Exactly solvable pieces for the spin-1/2 Heisenberg model on the bilayer honeycomb lattice, J = (1/2, 1)

Spins 1/2 sit on the infinite bilayer honeycomb lattice. Its 2D cell has four sites (A1 to A4), and A2(−1,0) is A2 shifted by (−1,0) cells. Each cell's eight bonds form two symmetry classes:
class 1, J₁ = 1/2: A1–A2, A1–A2(−1,0), A1–A2(0,−1), A3–A4, A3–A4(1,0), A3–A4(0,1) (in a layer, making separate nets)
class 2, J₂ = 1: A1–A4, A2–A3 (rungs, making dimers)
H = Σ J Sᵢ·Sⱼ counts each bond once, with ħ = 1. Bound the ground-state energy per site, e.

Decimal bounds are rounded outwards (lower ones down, upper ones up). Gaps and percentages come from the printed numbers.

Let cₖ be the mean of ⟨S·S⟩ over class k. The classes have 3/2 and 1/2 bonds per site, so e = (3/4)c₁ + (1/2)c₂. An operator inequality on a small piece, averaged over its symmetry copies, constrains c₁ and c₂ in any state. Minimizing e under such constraints gives a lower bound. A piece's sites are numbered as listed, and a sum of spins shares its letter with its quantum number.

Single bonds allow −3/4 ≤ c₁, c₂ ≤ 1/4, so e ≥ −15/16, with the optimum c = (−3/4, −3/4).

Stars.
(a) On the two-arm star {A1, A2, A4}, K = S₂+S₃ and T = S₁+K give S₁·K = (1/2)T(T+1) − (1/2)K(K+1) − 3/8, with minimum −1 at (K, T) = (1, 1/2) (next 0 at (0, 1/2), then 1/2 at (1, 3/2)). Its bonds 1–2 (class 1) and 1–3 (class 2) give c₁ + c₂ ≥ −1, which the last optimum's −3/2 violates.
(b) On the three-arm star {A1, A2, A4, A2(−1,0)}, K = S₂+S₃+S₄ and T = S₁+K give S₁·K = (1/2)T(T+1) − (1/2)K(K+1) − 3/8, with minimum −5/4 at (K, T) = (3/2, 1) (next −3/4 at (1/2, 0), then 1/4 at (1/2, 1)). Its bonds 1–2, 1–4 (class 1) and 1–3 (class 2) give 2c₁ + c₂ ≥ −5/4, which the last optimum's −9/4 violates.
By (a) and (b), e = (1/4)(c₁ + c₂) + (1/4)(2c₁ + c₂) ≥ −1/4 − 5/16 = −9/16, now at c = (−1/4, −3/4).

Complete multipartite pieces.
(c) On the square {A1, A3, A2, A4} (opposite corners first), K = S₁+S₂, L = S₃+S₄ and T = K+L give K·L = (1/2)T(T+1) − (1/2)L(L+1) − (1/2)K(K+1), with minimum −2 at (K, L, T) = (1, 1, 0) (next −1 at (1, 1, 1)). Its bonds 1–3, 2–4 (class 1) and 1–4, 2–3 (class 2) give 2c₁ + 2c₂ ≥ −2, which the last optimum's −2 just meets.
They gain nothing, as c = (−1/4, −3/4) still satisfies the one inequality kept for these pieces.

Trial states give upper bounds.
Put A2 and A4 down and A1 and A3 up in every cell. Then 6 of 6 and 2 of 2 bonds are antiparallel, so c = (−1/4, −1/4) and e ≤ −5/16 = −0.3125.
On each antiparallel bond, with i up and j down, now apply exp(−2iθ SˣᵢSʸⱼ), and write s = sin θ, u = cos θ. These gates commute, and a partner of spin S shortens a site's mean spin by u^(2S). Summing 2S over a site's partners gives m = 4. With g = uᵐ⁻¹, a gated bond's ⟨S·S⟩ is multiplied by gᵢgⱼ + s(gᵢ + gⱼ):
  c₁ = −(1/4)u⁶ − (1/2)su³
  c₂ = −(1/4)u⁶ − (1/2)su³
At s = 0.27, c ≈ (−0.3197, −0.3197) and e ≤ −0.3996.
Or isolate the bonds {A1, A4} and {A2, A3}, repeated in every cell. Rotation-averaged ground states make all other bonds vanish. So e ≤ (−2 × 3/4)/4 = −3/8 = −0.375.

Each row keeps the pieces above it, except in the last column. Gaps run from the exact fractions above to the −0.3996 of the gated state, relative to its magnitude.
pieces added | inequalities kept for these pieces (the strongest for each left side) | e ≥ | gap | e ≥ from these and single bonds
single bonds | 4 | −0.9375 | 135% | −0.9375
stars | 4 | −0.5625 | 41% | −0.5625
complete multipartite pieces | 1 | −0.5625 | 41% | −0.6875
The last column also rests on:
  for complete multipartite pieces, e = (1/4)c₁ + (1/4)(2c₁ + 2c₂) ≥ −3/16 − 1/2 = −11/16
Of the inequalities kept in all rows together, two aren't printed above, as no bound in the table needs them.

So −0.5625 ≤ e ≤ −0.3996. The gated state leaves slack 0.3606 in (a) and 0.2909 in (b). Multiplied by 1/4 and 1/4, that is 55% and 45% of the gap of 0.1629. With e ≤ −0.3996, the inequalities above force c₁ ≤ −0.032.

Varying J₁ alone also uses:
  3c₁ ≥ −5/4, from equal weights on the three-arm star {A1, A2, A2(−1,0), A2(0,−1)}
  3c₁ + c₂ ≥ −3/2, from equal weights on the four-arm star {A1, A2, A4, A2(−1,0), A2(0,−1)}
The bound is then a broken line:
J₁ | optimal c | e ≥
0 to 1 | (−1/4, −3/4) | −3/8 − (3/8)J₁
1 to 2 | (−5/12, −1/4) | −1/8 − (5/8)J₁